A waveguide of width 5 with two bulges

x | 0 | 3 | 6 | 8 | 14 | 16 | 18 | 24 | 30 | 32
ceiling | 5 | 6 | 9 | 9 | 6 | 4 | 6 | 3 | 4 | 5
floor | 0 | 0 | 0 | 0 | 0 | 0 | 0 | 0 | 0 | 0

Two hard walls run straight between these heights, and level beyond them. Bound the eigenvalues λₙ of −∇² below the continuum.

Bounds are rounded outwards (lower ones down, upper ones up), and all levels with the potential V are rounded down. Gaps and percentages come from the printed numbers.

The continuum's edge is π²/25 = 0.3947842. A cross-section of width w costs at least V = π²/w², so the lowest level of −f″ + Vf is a lower bound. Trial states f(x) times the local transverse ground state instead see W = V + (π²(a² + ab + b²)/3 + (a − b)²/4)/w², where a and b are the floor's and ceiling's slopes. So every level of −f″ + Wf is an upper bound (Born–Huang).

x | w | a, b | Ww²
0 to 3 | 5 to 6 | 0, 1/3 | 28π²/27 + 1/36 = 10.26
3 to 6 | 6 to 9 | 0, 1 | 4π²/3 + 1/4 = 13.41
6 to 8 | 9 | 0, 0 | π² = 9.870
8 to 14 | 9 to 6 | 0, −1/2 | 13π²/12 + 1/16 = 10.75
14 to 16 | 6 to 4 | 0, −1 | 4π²/3 + 1/4 = 13.41
16 to 18 | 4 to 6 | 0, 1 | 4π²/3 + 1/4 = 13.41
18 to 24 | 6 to 3 | 0, −1/2 | 13π²/12 + 1/16 = 10.75
24 to 30 | 3 to 4 | 0, 1/6 | 109π²/108 + 1/144 = 9.968
30 to 32 | 4 to 5 | 0, 1/2 | 13π²/12 + 1/16 = 10.75

At the energy edge − κ², the solution that decays on the left starts with f′/f = κ. By Sturm, a level lies lower exactly if f has a node or ends with f′/f < −κ. In unit steps, integrate with each step's least V at κ = 0.47, and with its largest W at κ = 0.41. The integration carries unrounded values.

to x | w there | least V | f′/f | largest W | f′/f
1 | 16/3 | 0.347 | 0.439 | 0.411 | 0.421
2 | 17/3 | 0.307 | 0.399 | 0.361 | 0.391
3 | 6 | 0.274 | 0.358 | 0.320 | 0.349
4 | 7 | 0.201 | 0.284 | 0.372 | 0.366
5 | 8 | 0.154 | 0.206 | 0.274 | 0.303
6 | 9 | 0.122 | 0.126 | 0.210 | 0.219
7 | 9 | 0.122 | 0.065 | 0.122 | 0.090
8 | 9 | 0.122 | 0.011 | 0.122 | −0.017
9 | 17/2 | 0.122 | −0.041 | 0.149 | −0.099
10 | 8 | 0.137 | −0.082 | 0.168 | −0.176
11 | 15/2 | 0.154 | −0.111 | 0.191 | −0.258
12 | 7 | 0.175 | −0.124 | 0.219 | −0.358
13 | 13/2 | 0.201 | −0.110 | 0.255 | −0.513
14 | 6 | 0.234 | −0.058 | 0.299 | −0.886
15 | 5 | 0.274 | 0.042 | 0.536 | −3.091
16 | 4 | 0.395 | 0.239 | 0.838 | node
17 | 5 | 0.395 | 0.364 | 0.838 | –
18 | 6 | 0.274 | 0.341 | 0.536 | –
19 | 11/2 | 0.274 | 0.329 | 0.356 | –
20 | 5 | 0.326 | 0.361 | 0.430 | –
21 | 9/2 | 0.395 | 0.424 | 0.531 | –
22 | 4 | 0.487 | 0.512 | 0.672 | –
23 | 7/2 | 0.617 | 0.621 | 0.878 | –
24 | 3 | 0.806 | 0.756 | 1.195 | –
25 | 19/6 | 0.984 | 0.875 | 1.108 | –
26 | 10/3 | 0.888 | 0.851 | 0.994 | –
27 | 7/2 | 0.806 | 0.806 | 0.897 | –
28 | 11/3 | 0.734 | 0.761 | 0.814 | –
29 | 23/6 | 0.672 | 0.719 | 0.741 | –
30 | 4 | 0.617 | 0.679 | 0.678 | –
31 | 9/2 | 0.487 | 0.596 | 0.672 | –
32 | 5 | 0.395 | 0.516 | 0.531 | –

The first ends above −0.47 with no node, so no level is below 0.1738. The second has a node, so λ₁ ≤ 0.2267. These and finer steps give these levels, where with V only the first is a bound:

step | levels with V | with W
1 | 0.1821, 0.3052, 0.39346 | 0.2251, 0.38592
1/4 | 0.1893, 0.3222 | 0.2149, 0.3692
1/32 | 0.1916, 0.3272 | 0.2123, 0.3642

Cutting off a lead 1.5 widths down with a Robin wall of coefficient κ leaves a tail that costs at least its threshold minus κ². So λₙ is at least the smaller of that and the cut region's n-th level, which finite elements bound by Lehmann–Goerisch. The same functions, with tails that decay at the rate κ, give upper bounds. Binding is the edge minus the upper bound.

n | κ | lower | upper | binding/edge | gap/binding
1 | 0.4338 | 0.206523 | 0.206524 | 47.7% | 0.00053%
2 | 0.2069 | 0.351942 | 0.351947 | 10.9% | 0.012%

Neumann cuts at x = 0 and 32 leave level 3 at or above 0.4479, so exactly two levels lie below the edge. Of the binding energies of the first two, in steps of 1/32, V gives 108% and 158%, and W gives 97% and 71%.